Consistent marginals for the spin-(2, 1) XX chain with a field along z

Each cell n ∈ ℤ has spins aₙ and bₙ of lengths 2 and 1 (ħ = 1), and

H = Σₙ [aˣₙbˣₙ + aʸₙbʸₙ + bˣₙaˣₙ₊₁ + bʸₙaʸₙ₊₁ − 0.5 (aᶻₙ + bᶻₙ)].

Bound the ground-state energy per cell, e, by requiring a cluster's density matrix to look translation invariant.

Gaps and percentages come from the printed, rounded numbers, unless stated otherwise.

On the consecutive sites a₁, b₁, a₂, b₂ (written a₁…b₂), sharing each term equally among its copies gives

K = (1/2) (aˣ₁bˣ₁ + aʸ₁bʸ₁ + aˣ₂bˣ₂ + aʸ₂bʸ₂) + bˣ₁aˣ₂ + bʸ₁aʸ₂ − (1/4) (aᶻ₁ + aᶻ₂ + bᶻ₁ + bᶻ₂),

whose translates add up to H. The lowest sectors of K begin at −4.444 for total Sᶻ = 0 (37 states), −4.621 for 1 (34) and −4.63682 for 2 (27). So e ≥ −4.6369 (bounds are verified and rounded outwards). Averaged over translations, the true state has the same reduced density matrix (marginal) on a₁b₁ and a₂b₂, and minimizing ⟨K⟩ under that condition raises the bound to −4.5603. To see what matters, each row below requires one more operator to have the same mean on all its copies in the cluster. Each was picked for its gain and simplicity, from up to 13 tried at that step.

operator | copies' means in the previous optimal density matrix | e ≥ | part of the full gain so far | lost if only this row is dropped (from unrounded values)
aᶻₙ | 1.25, 0.39 | −4.5922 | 58% | 11%
(aᶻₙ)² | 0.73, 0.98 | −4.5744 | 82% | 8%
bᶻₙ | 0.05, 0.21 | −4.5641 | 95% | 17%
aˣₙbˣₙ + aʸₙbʸₙ | −2.107, −2.164 | −4.5614 | 99% | 4%

The multipliers of these conditions add terms that cancel between translates. Rounded, they give the certificate

K′ = 0.6 (aˣ₁bˣ₁ + aʸ₁bʸ₁) + 0.4 (aˣ₂bˣ₂ + aʸ₂bʸ₂) + bˣ₁aˣ₂ + bʸ₁aʸ₂ − 0.04 aᶻ₁ − 0.46 aᶻ₂ − 0.38 bᶻ₁ − 0.12 bᶻ₂ − 0.14 (aᶻ₁)² + 0.14 (aᶻ₂)².

The lowest sectors of K′ begin at −4.525 for total Sᶻ = 0, −4.5614 for 1 and −4.5610 for 2. So e ≥ −4.5614. The full −4.5603 uses all the conditions, in a separate certificate.

Matrix-product states of bond dimension χ give e ≤ −4.402 (χ = 2), −4.428 (χ = 4), −4.432 (χ = 8) and −4.433 (χ = 16 to 32). The best product state found has −4.155, so the correlation energy is about 0.278. The table's three lower bounds impose no condition, equal means for the terms of H, and equal marginals. The gap from the third to −4.433 is given relative to the correlation energy.

best cluster tried of each length | states | no condition | terms of H | marginals | gap | time
a₁b₁a₂ | 75 | −4.623 | −4.623 | −4.623 | 68% | 0.06 s
a₁…b₂ | 225 | −4.6369 | −4.568 | −4.5603 | 46% | 0.1 s
a₁…a₃ | 1125 | −4.540 | −4.506 | −4.500 | 24% | 2 s

Hence −4.500 ≤ e ≤ −4.433. The lower bound comes from the marginals on a₁…a₃, by a separate certificate that is not printed. On a₁…a₃, operators outside H close 8% of the gap left at −4.506.

uncertified mean | optimum on 4 spins | on 5 | trial state
aˣₙbˣₙ + aʸₙbʸₙ | −2.155 | −2.091 | −2.072
bˣₙaˣₙ₊₁ + bʸₙaʸₙ₊₁ | −2.155 | −2.091 | −2.072
aᶻₙ | 0.423 | 0.534 | 0.482
bᶻₙ | 0.077 | 0.100 | 0.097
(aᶻₙ)² | 0.928 | 1.044 | 1.048

The optimum has entropy under 0.01 bits on a₁…b₂ but 1.91 on a₁b₁, a drop that no translation-invariant state can have. On a₁…a₃ the drop is 1.3 bits.

With coefficient g on O = aᶻₙ + bᶻₙ, equal marginals within a₁…a₃ and freshly optimized trial states with χ ≤ 16 give:

g | e ≥ | e ≤ | product state | gap | ⟨O⟩ at the optimum | in the trial state
−0.25 | −4.393 | −4.323 | −4.039 | 25% | 0.347 | 0.294
−0.5 | −4.500 | −4.433 | −4.155 | 24% | 0.634 | 0.579
−0.75 | −4.678 | −4.612 | −4.346 | 25% | 0.828 | 0.851
−1 | −4.929 | −4.857 | −4.610 | 29% | 1.074 | 1.107
−1.5 | −5.596 | −5.532 | −5.340 | 33% | 1.537 | 1.589